Effective mass along ∇y from the ground state's density, in an orthorhombic lattice with space group Pmna

In the infinite continuum, H = −∇² + (∇²√ρ)/√ρ has ground state √ρ, where

ρ = 1 + 0.15 C₁ − 0.15 C₂ + 0.4 C₃
C₁ = cos y
C₂ = sin y sin z
C₃ = cos x cos y cos z

The coordinates are the phases of the reciprocal basis vectors, in which ∇² = ∂x² + 0.75∂y² + 1.25∂z². For small k along ∇y the lowest band is φ|k|². Bound φ = m/m*, which is also a mean-field condensate's superfluid fraction at this density.

Bounds are rounded outwards (lower ones down, upper ones up). Percentages come from the printed numbers.

For periodic u, the state √ρ exp(iκ(y + u)) has energy κ²J, where J = ⟨ρ|∇(y + u)|²⟩ is a mean over the cell. The best u is exact to order κ², so φ = min J/0.75. Subdividing the cell proves 0.44 ≤ ρ ≤ 1.56, so φ ≥ 0.44. By Cauchy–Schwarz, any conserved current also gives a lower bound. A uniform one gives φ ≥ 1/⟨1/ρ⟩ ≥ 0.95, and straight streamlines (Leggett) the mean of each line's harmonic mean, φ ≥ 0.96. At fixed y, ρ averages to 1 + 0.15 cos y, so the best u(y) gives the harmonic mean of that, φ ≤ 0.989.

Any u has a residual r = ∇·ρ∇(y + u), and correcting it would lower J by exactly ⟨r (−∇·ρ∇)⁻¹ r⟩. Replacing ρ there by its extremes puts the minimum between J − R/0.44 and J − R/1.56, where R = ⟨r (−∇²)⁻¹ r⟩. These twelve waves are needed, with −∇²f = tf:

wave | t | mean square
f₁ = sin y | 0.75 | 1/2
f₂ = cos y sin z | 2 | 1/4
f₃ = cos x sin y cos z | 3 | 1/8
f₄ = sin z | 1.25 | 1/2
f₅ = sin 2y | 3 | 1/2
f₆ = cos 2y sin z | 4.25 | 1/4
f₇ = cos x sin 2y cos z | 5.25 | 1/8
f₈ = cos x sin 2z | 6 | 1/4
f₉ = cos 2x sin 2y | 7 | 1/4
f₁₀ = sin 2y cos 2z | 8 | 1/4
f₁₁ = cos x cos 2y sin 2z | 9 | 1/8
f₁₂ = cos 2x sin 2y cos 2z | 12 | 1/8

∇y·∇C₁ = −0.75 f₁, ∇y·∇C₂ = 0.75 f₂ and ∇y·∇C₃ = −0.75 f₃. So u = 0 has r = −0.1125 f₁ − 0.1125 f₂ − 0.3 f₃ and R = 0.1125²×(1/2)/0.75 + 0.1125²×(1/4)/2 + 0.3²×(1/8)/3 ≈ 0.01377, giving 0.958 ≤ φ ≤ 0.989, which gains nothing from below. Next vary u in f₁, f₂ and f₃.

−∇·(C₁∇f₁) = (3/4) f₅
−∇·(C₂∇f₁) = −(3/4) f₆
−∇·(C₃∇f₁) = (3/4) f₇
−∇·(C₁∇f₂) = (5/8) f₄ + (11/8) f₆
−∇·(C₂∇f₂) = (3/8) f₅ − f₁₀
−∇·(C₃∇f₂) = (5/8) f₈ + f₁₁
−∇·(C₁∇f₃) = (15/8) f₇
−∇·(C₂∇f₃) = (7/8) f₈ − (5/4) f₁₁
−∇·(C₃∇f₃) = (3/16) f₅ + (7/16) f₉ + (1/2) f₁₀ + (3/4) f₁₂

With coefficients c₁, c₂ and c₃, J = 0.75 + 0.1125 c₁ + 0.05625 c₂ + 0.075 c₃ + 0.375 c₁² + 0.5 c₂² + 0.375 c₃². Near its minimum, u = −0.15 f₁ − 0.06 f₂ − 0.1 f₃ has J ≈ 0.736238 and
r = 0.0075 f₂ + 0.005625 f₄ + 0.021 f₅ + 0.02925 f₆ + 0.073125 f₇ + 0.001875 f₈ + 0.0175 f₉ + 0.029 f₁₀ + 0.04275 f₁₁ + 0.03 f₁₂.
Then R ≈ 0.000343 (its largest parts being 37% from f₇, 21% from f₅ and 15% from f₆), so 0.98061 ≤ φ ≤ 0.98136. The best u has the symmetry of ∇y·∇ρ, and all such waves up to a cutoff give:

symmetrized waves in u | J/0.75 ≤ | φ ≥ | φ ≤ | width/(1 − φ) | time
5 with t ≤ 3 | 0.98153 | 0.98077 | 0.98132 | 2.9% | 1 ms
12 with t ≤ 6 | 0.98129 | 0.98104 | 0.98122 | 0.96% | 0.9 ms
29 with t ≤ 12 | 0.9811711 | 0.9811583 | 0.9811675 | 0.049% | 5 ms
65 with t ≤ 21.75 | 0.98116519 | 0.98116399 | 0.98116485 | 0.0046% | 2 ms
145 with t ≤ 38.25 | 0.98116459 | 0.98116455 | 0.98116458 | 0.00016% | 7 ms

So 1.01919700 ≤ m*/m ≤ 1.01919704. Second order in ρ − 1 gives 1 − 0.01377/0.75, which is provably too high, by about 2.5% of 1 − φ. Along ∇x, φ lies in [0.9931, 0.9932], so that direction is lighter. Along ∇z, φ lies in [0.9878, 0.9879], so that direction is lighter.

Changing the modulation gives:

ρ | second order | certified φ
1 + 0.075 C₁ − 0.075 C₂ + 0.2 C₃ | 0.9954 | [0.9953, 0.9954]
1 − 0.15 C₂ + 0.4 C₃ | 0.9929 | [0.9927, 0.9928]
1 + 0.15 C₁ + 0.4 C₃ | 0.9838 | [0.9833, 0.9834]
1 + 0.15 C₁ − 0.15 C₂ | 0.9866 | [0.9865, 0.9866]